H₅⁴⁺ as a bow tie: a two-sided bound from Temple's inequality, with the next level bounded by Sturmians

An electron moves around these fixed nuclei, with positions (x, y, z) in bohr:
  1: charge 1 at (0, 0, 0)
  2: charge 1 at (0.87, 0.4, 0)
  3: charge 1 at (0.87, −0.4, 0)
  4: charge 1 at (−0.87, 0.4, 0)
  5: charge 1 at (−0.87, −0.4, 0)
E is the ground-state energy. In atomic units, without the constant repulsion between the nuclei, H = −∇²/2 + V, where V is the sum over the nuclei of −(charge)/(distance from the nucleus). Write Δ for ∇².
A variational calculation with many Gaussians gives E ≈ −4.2599 (computed). It guides the search, but the proof does not rely on it. The task is to bound E from both sides, without a basis set. Proved bounds are rounded outwards at each step, and the window comes from the printed bounds.

Let E₁ be the next level among states that are even in x, y and z, as the lowest one is. On these states (H − E)(H − E₁) ≥ 0, as no level lies between. For a trial state with mean ⟨H⟩ < E₁ and variance σ² = ⟨H²⟩ − ⟨H⟩², that gives
  ⟨H⟩ − σ²/(E₁ − ⟨H⟩) ≤ E ≤ ⟨H⟩ (Temple's inequality).
E₁ may be replaced by a proved lower bound that is still above ⟨H⟩, but not by a variational estimate, which is too high. So first bound E₁ from below.

Let T = (k² − ∇²)/2. By the Birman–Schwinger principle, H has as many levels below −k²/2 as −kT⁻¹V has eigenvalues above k. For one nucleus of charge Z, that operator's eigenvalues are Z/n, and its eigenfunctions are the Sturmians of shell n, which are hydrogen-like orbitals that all have the exponent k. Keep the shells n ≤ N on each nucleus, and raise its other eigenvalues to Z/(N + 1). In the inner product ⟨f|T|g⟩, that gives
  −kT⁻¹V ≤ C + F,
where the number C is the sum of Z/(N + 1) over the nuclei, and F is the sum of Z(1/n − 1/(N + 1)) times the projection on each shell that is kept. F has finite rank, so its eigenvalues are those of a small matrix of the Sturmians' overlaps. These are polynomials times exponentials, such as (1 + kR) exp(−kR) for two 1s Sturmians a distance R apart. If C plus F's second largest eigenvalue on these states is at most k, then E₁ ≥ −k²/2. Each step tries one more shell on each group of nuclei, up to N = 3, and keeps the best if it gains enough. Here are the smallest such k, rounded up, as shells are added, where N is listed for the groups of nuclei {1} and {2, 3, 4, 5}:
  N | size of the matrix | C | k | F's two largest eigenvalues | −k²/2, rounded down
  1, 1 | 2 | 2.500 | 2.84 | 0.867, 0.336 | −4.1
  2, 1 | 3 | 2.333 | 2.78 | 1.010, 0.447 | −3.9
  1, 2 | 5 | 1.833 | 2.31 | 1.481, 0.473 | −2.7 (kept)
  2, 2 | 6 | 1.667 | 2.2 | 1.692, 0.526 | −2.5
  1, 3 | 11 | 1.500 | 2.11 | 1.894, 0.603 | −2.3 (kept)
  2, 3 | 12 | 1.333 | 1.99 | 2.127, 0.652 | −2.0 (kept)
One more step, not shown, raises the bound by less than 5% of its distance from the computed E, so it is not kept. At k = 1.99, the condition was verified in interval arithmetic, which proves E₁ ≥ −2.

Terms that are alike share a coefficient, and are written as sums:
  Σ is over all the nuclei
  Σ_A is over nucleus 1
  Σ_B is over nuclei 2, 3, 4 and 5
  Σ_K is over the pairs (2, 3) and (4, 5), 0.80 apart
  Σ_L is over the pairs (1, 2), (1, 3), (1, 4) and (1, 5), 0.96 apart
  Σ_T is over the triples (1, 2, 3) and (1, 4, 5)
Inside a sum, a, b and d are the electron's distances from the first, second and third nucleus. So |∇a| = 1 and Δa = 2/a, and c = ∇a·∇b is the cosine of the angle between the directions to the two nuclei. Also r² = x² + y² + z².

Now take ψ = P, with P a combination of Slater-like functions, so that Hψ = VP − ΔP/2. The variance is the mean square of Hψ/ψ − ⟨H⟩, the deviation of the local energy. The tables of regions show where that is large, but do not steer the search. Each round scans a fixed list of functions, with exponents and constants sized from the variational calculation, skipping any that are nearly combinations of those in use. Of the candidates that do not raise ⟨H⟩ too far, it keeps the one that gives the least σ². The others shown are sampled afterwards, favouring a low σ² or ⟨H⟩ but leaving out near-ties with the one kept. These rounds are only computed, and the last state is then treated rigorously.

Using the computed E, draw an exponent at random near 0.9√(−2E), and round it. Start with equal orbitals on all the nuclei, P = Σ(exp(−2.5a)).
Then ⟨H⟩ ≈ −4.06 and σ² ≈ 3.8. Temple's correction is about 3.8/2.1 ≈ 1.8.

Round 1. The variance comes from these regions:
  region | probability | share of σ² | mean deviation there
  within 0.3 of nucleus 1 | 4% | 11% | 1.0
  within 0.3 of nucleus 2, 3, 4 or 5 | 13% | 75% | 2.7
  in between | 74% | 14% | −0.5
  over 1 from every nucleus | 9% | under 0.5% | −0.27
Some of the candidates have these Laplacians:
  f = Σ_B(exp(−4a)), Δf = Σ_B((16 − 8/a) exp(−4a)).
  f = Σ_K((a² − b²) exp(−4a) + (b² − a²) exp(−4b)), Δf = Σ_K((−24a + 8b²/a + 16a² − 16b² + 16bc) exp(−4a) + (8a²/b − 24b − 16a² + 16ac + 16b²) exp(−4b)).
  f = exp(−4√(2 + r²)), Δf = (16r²/(2 + r²) + 4r²/((2 + r²)√(2 + r²)) − 12/√(2 + r²)) exp(−4√(2 + r²)).
  f = Σ_L(exp(−2.5a − 1.25b)), Δf = Σ_L((−5/a − 2.5/b + 1.5625(5 + 4c)) exp(−2.5a − 1.25b)).
  f = Σ_L((b − a) exp(−2.5b)), Δf = Σ_L((−2/a + 2/b − 10 + 5a/b − 6.25a + 6.25b + 5c) exp(−2.5b)).
With the coefficients that minimize σ² for each of the 90 candidates, the results include:
  function | its coefficient | ⟨H⟩ | σ²
  Σ_B(exp(−4a)) | −0.46 | −4.169 | 1.08
  Σ_K((a² − b²) exp(−4a) + (b² − a²) exp(−4b)) | 0.58 | −4.142 | 1.33
  exp(−4√(2 + r²)) | 530 | −4.237 | 0.317
  Σ_L(exp(−2.5a − 1.25b)) | 0.19 | −4.086 | 3.71
  Σ_L((b − a) exp(−2.5b)) | 0.53 | −4.241 | 0.695
  Σ_T(exp(−0.84a − 0.84b − 0.84d)) | 19 | −4.236 | 0.136
Keep Σ_T(exp(−0.84a − 0.84b − 0.84d)). Rounded, P = Σ(exp(−2.5a)) + 20 Σ_T(exp(−0.84a − 0.84b − 0.84d)).
Then ⟨H⟩ ≈ −4.236 and σ² ≈ 0.14. Temple's correction is about 0.14/2.2 ≈ 0.064.

Round 2. The variance comes from these regions:
  region | probability | share of σ² | mean deviation there
  within 0.3 of nucleus 1 | 5% | 6% | −0.36
  within 0.3 of nucleus 2, 3, 4 or 5 | 9% | 17% | 0.4
  in between | 77% | 74% | −0.02
  over 1 from every nucleus | 9% | 3% | −0.05
Some of the candidates have these Laplacians:
  f = Σ_K(exp(−2a − 0.5b) + exp(−0.5a − 2b)), Δf = Σ_K((−4/a − 1/b + 4.25 + 2c) exp(−2a − 0.5b) + (−1/a − 4/b + 4.25 + 2c) exp(−0.5a − 2b)).
  f = Σ_K(exp(−2.5a − 1.25b) + exp(−1.25a − 2.5b)), Δf = Σ_K((−5/a − 2.5/b + 1.5625(5 + 4c)) exp(−2.5a − 1.25b) + (−2.5/a − 5/b + 1.5625(5 + 4c)) exp(−1.25a − 2.5b)).
  f = Σ_L((a + b)² exp(−1.25a − 1.25b)), Δf = Σ_L((4(a + b)/a − 2.5(a + b)²/a + 4(a + b)/b − 2.5(a + b)²/b + 4(1 + c) − 10(1 + c)(a + b) + 3.125(1 + c)(a + b)²) exp(−1.25a − 1.25b)).
  f = exp(−2.5√(0.5 + r²)), Δf = (6.25r²/(0.5 + r²) + 2.5r²/((0.5 + r²)√(0.5 + r²)) − 7.5/√(0.5 + r²)) exp(−2.5√(0.5 + r²)).
  f = Σ_L(exp(−1.25a − 2.5b)), Δf = Σ_L((−2.5/a − 5/b + 1.5625(5 + 4c)) exp(−1.25a − 2.5b)).
With the coefficients that minimize σ² for each of the 89 candidates, the results include:
  function | its coefficient | ⟨H⟩ | σ²
  Σ_K(exp(−2a − 0.5b) + exp(−0.5a − 2b)) | −1.0 | −4.2495 | 0.0898
  Σ_K(exp(−2.5a − 1.25b) + exp(−1.25a − 2.5b)) | −1.3 | −4.2489 | 0.0635
  Σ_L((a + b)² exp(−1.25a − 1.25b)) | 0.17 | −4.2334 | 0.115
  exp(−2.5√(0.5 + r²)) | 9.2 | −4.2574 | 0.0384
  Σ_L(exp(−1.25a − 2.5b)) | −1.7 | −4.2351 | 0.101
Keep exp(−2.5√(0.5 + r²)). Rounded, P = Σ(exp(−2.5a)) + 8 Σ_T(exp(−0.84a − 0.84b − 0.84d)) + 9 exp(−2.5√(0.5 + r²)).
Then ⟨H⟩ ≈ −4.257 and σ² ≈ 0.038. Temple's correction is about 0.038/2.3 ≈ 0.017.

Round 3. The variance comes from these regions:
  region | probability | share of σ² | mean deviation there
  within 0.3 of nucleus 1 | 5% | 45% | −0.2
  within 0.3 of nucleus 2, 3, 4 or 5 | 8% | 22% | 0.14
  in between | 77% | 29% | within ±0.005
  over 1 from every nucleus | 10% | 4% | 0.05
Some of the candidates have these Laplacians:
  f = Σ_B(exp(−2.5a)/(1 + a)), Δf = Σ_B((−5/(a(1 + a)) + 6.25/(1 + a) − 2/(a(1 + a)²) + 5/(1 + a)² + 2/(1 + a)³) exp(−2.5a)).
  f = Σ_L(exp(−2.5a)/(2 + b)), Δf = Σ_L((−5/(a(2 + b)) + 6.25/(2 + b) − 2/(b(2 + b)²) + 5c/(2 + b)² + 2/(2 + b)³) exp(−2.5a)).
  f = Σ_L(b² exp(−2.5a)), Δf = Σ_L((6 − 5b²/a + 6.25b² − 10bc) exp(−2.5a)).
With the coefficients that minimize σ² for each of the 88 candidates, the results include:
  function | its coefficient | ⟨H⟩ | σ²
  Σ_L((b − a) exp(−2.5b)) | 0.31 | −4.2587 | 0.00942
  Σ_B(exp(−2.5a)/(1 + a)) | −0.31 | −4.2576 | 0.0133
  Σ_L(exp(−2.5a)/(2 + b)) | 0.46 | −4.2578 | 0.0193
  Σ_L(b² exp(−2.5a)) | 0.19 | −4.2574 | 0.0159
Keep Σ_L((b − a) exp(−2.5b)). Rounded, P = Σ(exp(−2.5a)) + 3 Σ_T(exp(−0.84a − 0.84b − 0.84d)) + 5.4 exp(−2.5√(0.5 + r²)) + 0.31 Σ_L((b − a) exp(−2.5b)).
Then ⟨H⟩ ≈ −4.2587 and σ² ≈ 0.0095. Temple's correction is about 0.0095/2.3 ≈ 0.0041.

Round 4. The variance comes from these regions:
  region | probability | share of σ² | mean deviation there
  within 0.3 of nucleus 1 | 6% | 11% | 0.12
  within 0.3 of nucleus 2, 3, 4 or 5 | 7% | 11% | 0.01
  in between | 77% | 64% | −0.02
  over 1 from every nucleus | 10% | 14% | 0.05
Some of the candidates have these Laplacians:
  f = Σ_L((a − b) exp(−2.5a)), Δf = Σ_L((2/a − 2/b − 10 + 5b/a + 6.25a − 6.25b + 5c) exp(−2.5a)).
  f = exp(−4√(0.5 + r²)), Δf = (16r²/(0.5 + r²) + 4r²/((0.5 + r²)√(0.5 + r²)) − 12/√(0.5 + r²)) exp(−4√(0.5 + r²)).
  f = Σ_K((a − b)² exp(−1.25a − 1.25b)), Δf = Σ_K((4(a − b)/a − 2.5(a − b)²/a − 4(a − b)/b − 2.5(a − b)²/b + 4(1 − c) + 3.125(1 + c)(a − b)²) exp(−1.25a − 1.25b)).
  f = Σ_A(a² exp(−2.5a)), Δf = Σ_A((6 − 15a + 6.25a²) exp(−2.5a)).
  f = Σ_L(ab exp(−2a − 2b)), Δf = Σ_L((2a/b + 2b/a − 8a − 8b + 2c + 8ab − 4ac − 4bc + 8abc) exp(−2a − 2b)).
With the coefficients that minimize σ² for each of the 87 candidates, the results include:
  function | its coefficient | ⟨H⟩ | σ²
  Σ_L((a − b) exp(−2.5a)) | 0.029 | −4.25889 | 0.00852
  exp(−4√(0.5 + r²)) | −3.8 | −4.25892 | 0.00529
  Σ_K((a − b)² exp(−1.25a − 1.25b)) | no gain (meaning under about 1%)
  Σ_A(a² exp(−2.5a)) | 0.22 | −4.25851 | 0.00827
  Σ_L(ab exp(−2a − 2b)) | 0.97 | −4.25932 | 0.00339
Keep Σ_L(ab exp(−2a − 2b)). Rounded, P = Σ(exp(−2.5a)) + 1.4 Σ_T(exp(−0.84a − 0.84b − 0.84d)) + 2.9 exp(−2.5√(0.5 + r²)) + 0.36 Σ_L((b − a) exp(−2.5b)) + 0.97 Σ_L(ab exp(−2a − 2b)).
Then ⟨H⟩ ≈ −4.2593 and σ² ≈ 0.0034. Temple's correction is about 0.0034/2.3 ≈ 0.0015.

Round 5. The variance comes from these regions:
  region | probability | share of σ² | mean deviation there
  within 0.3 of nucleus 1 | 6% | 5% | within ±0.005
  within 0.3 of nucleus 2, 3, 4 or 5 | 7% | 17% | 0.02
  in between | 77% | 51% | −0.007
  over 1 from every nucleus | 10% | 27% | 0.04
Some of the candidates have these Laplacians:
  f = Σ_K(b exp(−2.5a) + a exp(−2.5b)), Δf = Σ_K((2/b − 5b/a + 6.25b − 5c) exp(−2.5a) + (2/a − 5a/b + 6.25a − 5c) exp(−2.5b)).
  f = y² exp(−2.5√(2 + r²))/(2 + r²), Δf = (2/(2 + r²) − 17.5y²/((2 + r²)√(2 + r²)) − 14y²/(2 + r²)² + 6.25r²y²/(2 + r²)² + 12.5r²y²/((2 + r²)²√(2 + r²)) + 8r²y²/(2 + r²)³) exp(−2.5√(2 + r²)).
  f = Σ_L(a exp(−2.5b)), Δf = Σ_L((2/a − 5a/b + 6.25a − 5c) exp(−2.5b)).
  f = Σ_L(a² exp(−2.5b)), Δf = Σ_L((6 − 5a²/b + 6.25a² − 10ac) exp(−2.5b)).
With the coefficients that minimize σ² for each of the 86 candidates, the results include:
  function | its coefficient | ⟨H⟩ | σ²
  Σ_K(b exp(−2.5a) + a exp(−2.5b)) | −0.069 | −4.25970 | 0.00205
  y² exp(−2.5√(2 + r²))/(2 + r²) | 1.1 | −4.25929 | 0.00333
  Σ_L(a exp(−2.5b)) | −0.051 | −4.25965 | 0.00287
  exp(−4√(2 + r²)) | 57 | −4.25963 | 0.00244
  Σ_L(a² exp(−2.5b)) | −0.021 | −4.25971 | 0.00268
  Σ_L(exp(−2.5a − 1.25b)) | 0.066 | −4.25931 | 0.00327
Keep Σ_K(b exp(−2.5a) + a exp(−2.5b)). Rounded, P = Σ(exp(−2.5a)) + 0.8 Σ_T(exp(−0.84a − 0.84b − 0.84d)) + 2.4 exp(−2.5√(0.5 + r²)) + 0.34 Σ_L((b − a) exp(−2.5b)) + 1.2 Σ_L(ab exp(−2a − 2b)) − 0.07 Σ_K(b exp(−2.5a) + a exp(−2.5b)).
Then ⟨H⟩ ≈ −4.25971 and σ² ≈ 0.0021. Temple's correction is about 0.0021/2.3 ≈ 9.1×10⁻⁴.
One more round still finds a gain, but only five rounds were planned, so stop here.

For the last state kept, integration with interval arithmetic on boxes, with separate bounds at the nuclei and far away, gives −4.259785 ≤ ⟨H⟩ ≤ −4.259634 and σ² ≤ 0.00212. Temple's correction is at most 0.00212/2.25 ≤ 9.43×10⁻⁴, which proves −4.260728 ≤ E ≤ −4.259634, a window of 0.0011.